A donor in a parabolic well and a parallel magnetic field

The confinement has ω_x = 0.25, and B = 1 lies along z. In effective atomic units and without spin, H = ½(p + A)² + 0.03125x² − 1/r, with A = (0, x, 0). Enclose E, the lowest level with even parity under (x, y) → (−x, −y) and even parity under z → −z, in the 3D continuum.

Bounds, including intermediate ones, are rounded outwards (lower ones down, upper ones up). Gaps and percentages come from the printed numbers.

Expanded, H = H₀ − 1/r with H₀ = ½p² + 0.53125x² + x p_y. Its normal modes have Ω⁴ − 1.0625Ω² = 0, or Ω = 0 and 1.0308, and motion along z is free. So its spectrum in the sector starts at E₀ ≈ 0.5154.

By the diamagnetic inequality, 0.475(p + A)² − 1/r ≥ −0.5/0.95. The rest of H is at least 0.0374, so E ≥ −0.4890. Giving 0.027p² to the attraction puts its level n = 1 at −0.5/0.054. Then H₀ − 0.027p² has Ω⁴ − 1.00513Ω² = 0, or Ω = 0 and 1.00256, so it's at least 0.5012. Together, E ≥ −8.7581. From above, the trial function e^(−λr) with nℓ, m = 1s, 0 has ⟨H⟩ = 0.5λ² − λ + 0.53125/λ², and λ = 1.4 gives E ≤ −0.1489.

To prove E ≥ ε, show that H − ε has no negative eigenvalue. For a share t of the kinetic energy, write H − ε = [t(p² + λ²)/2 − 1/r] + W. The bracket is diagonal in the Sturmians, which are Coulomb functions with the common exponent λ and ⟨1/r⟩ = 1. Its entries are tλn − 1, with n = radial nodes + ℓ + 1, so only the first few are negative. If W ≥ 0, then W ≥ WP(PWP)⁻¹PW for any projector P (Aronszajn), and with P on a few Sturmians that leaves a finite matrix. For one function φ, with w = ⟨s, Wφ⟩ on each Sturmian s, the determinant changes sign, so that one negative eigenvalue is lifted, if ⟨φ, Wφ⟩ + Σw²/(tλn − 1) < 0. Sturmians left out of a table have w = 0.

Take t = 0.051, λ = 12 and ε = −3.2. Then H₀ − 0.0255p² has Ω⁴ − 1.00831Ω² = 0, or Ω = 0 and 1.00415, so it's at least 0.50207. That is at least ε + tλ²/2 = 0.472, so W ≥ 0. For the single Sturmian φ with nℓ, m = 1s, 0,
  Wφ = [11.388/r − 68.8 + 0.53125x² + x p_y]φ.
The table has each operator's element between s and φ at λ = 1. By scaling, w is their sum with the weights −68.8/12 ≈ −5.7333, 0.53125/12³ ≈ 3.0744e-4 and 1/12 ≈ 0.083333, plus 11.388 for s = φ.
s (nℓ, m) | overlap | x² | x p_y | w | tλn − 1 | w²/(tλn − 1)
1s, 0 | 1 | 1 | 0 | 5.655 | −0.388 | −82.42
2s, 0 | −√2/2 | −3√2/2 | 0 | 4.053 | 0.224 | 73.33
3s, 0 | 0 | √3 | 0 | 5.325e-4 | 0.836 | 3.4e-7
3d, 2 | 0 | 3/2 | 1/2 | 0.04213 | 0.836 | 0.0021
3d, 0 | 0 | −√6/2 | 0 | −3.765e-4 | 0.836 | 1.7e-7
3d, −2 | 0 | 3/2 | −1/2 | −0.04121 | 0.836 | 0.0020
4s, 0 | 0 | −1/2 | 0 | −1.537e-4 | 1.448 | 1.6e-8
4d, 2 | 0 | −√6/4 | 0 | −1.883e-4 | 1.448 | 2.4e-8
4d, 0 | 0 | 1/2 | 0 | 1.537e-4 | 1.448 | 1.6e-8
4d, −2 | 0 | −√6/4 | 0 | −1.883e-4 | 1.448 | 2.4e-8
The last column and ⟨φ, Wφ⟩ = 5.655 add up to −3.4 < 0. That lifts the bracket's only negative entry, so E ≥ −3.2.

Now P takes all Sturmians with n ≤ N. The upper bound is Rayleigh–Ritz's in the same shells, with its own λ, and both are checked in interval arithmetic.
N | functions | λ | t | lower | upper | gap/binding | seconds, given λ
1 | 1 | 12 | 0.051 | −3.2 | −0.14 | 3.7 | 0.02
2 | 2 | 9 | 0.05 | −1.6 | −0.17 | 1.7 | 0.02
3 | 6 | 7 | 0.053 | −0.82 | −0.284 | 0.65 | 0.02
5 | 19 | 6 | 0.052 | −0.44 | −0.309 | 0.16 | 0.03
7 | 44 | 6 | 0.047 | −0.358 | −0.3138 | 0.053 | 0.07
10 | 110 | 4 | 0.054 | −0.3184 | −0.31492 | 0.0042 | 0.09
14 | 280 | 4 | 0.054 | −0.315133 | −0.315041 | 1.1e-4 | 0.4
17 | 489 | 4 | 0.054 | −0.3150523 | −0.3150456 | 8.1e-6 | 1
With E₀ ≈ 0.515388203, the binding energy obeys 0.8304338 ≤ E₀ − E ≤ 0.8304406, and relative gaps use its lower end. The earlier lower bounds fall short of the best upper one by 21% (diamagnetic inequality), 1020% (shared kinetic energy) and 347% (one-function projection). For a host like GaN (mass 0.22, permittivity 9.5) the energy unit is 66.3 meV, so this level lies about 55.1 meV below E₀ at 126 T.

Perturbation theory from −1/2 adds 0.53125 at first order, and −1.011 (ℓ = 0) and −1829/1536 (ℓ = 2) at second order. Its total, −2.17, is below the best lower bound by 223% of the binding energy.

Keeping only the lowest angular momenta, at N = 14 and the same λ, with t searched afresh:
max ℓ | its weight in ψ at N = 17 (uncertified) | lower | upper
0 | 0.9236 | none found | −0.181
2 | 0.0699 | −0.57 | −0.298
4 | 0.0058 | −0.347 | −0.3126
6 | 5.9e-4 | −0.3204 | −0.31466
8 | 6.9e-5 | −0.31602 | −0.31498

The best Ritz function's moments (uncertified), with the first trial's in brackets, are ⟨1/r⟩ ≈ 1.21 (1.40), ⟨x²⟩ ≈ 0.498 (0.510), ⟨y²⟩ ≈ 0.541 (0.510), ⟨z²⟩ ≈ 0.733 (0.510) and ⟨L_z⟩ ≈ 0.0205 (0).

Other levels, bounded the same way:
sector | level | lower | upper | level − E ≥ | ≤
even m, odd in z | 1 | 0.2589 | 0.2653 | 0.5739 | 0.5804
odd m, even in z | 1 | 0.0871 | 0.0885 | 0.4021 | 0.4036

Varying B:
B | E₀ | binding at least | at most
0.35 | 0.2151 | 0.66357 | 0.66358
0.7 | 0.3717 | 0.75824 | 0.75825
1 | 0.5154 | 0.83043 | 0.83045
1.4 | 0.7111 | 0.91397 | 0.91484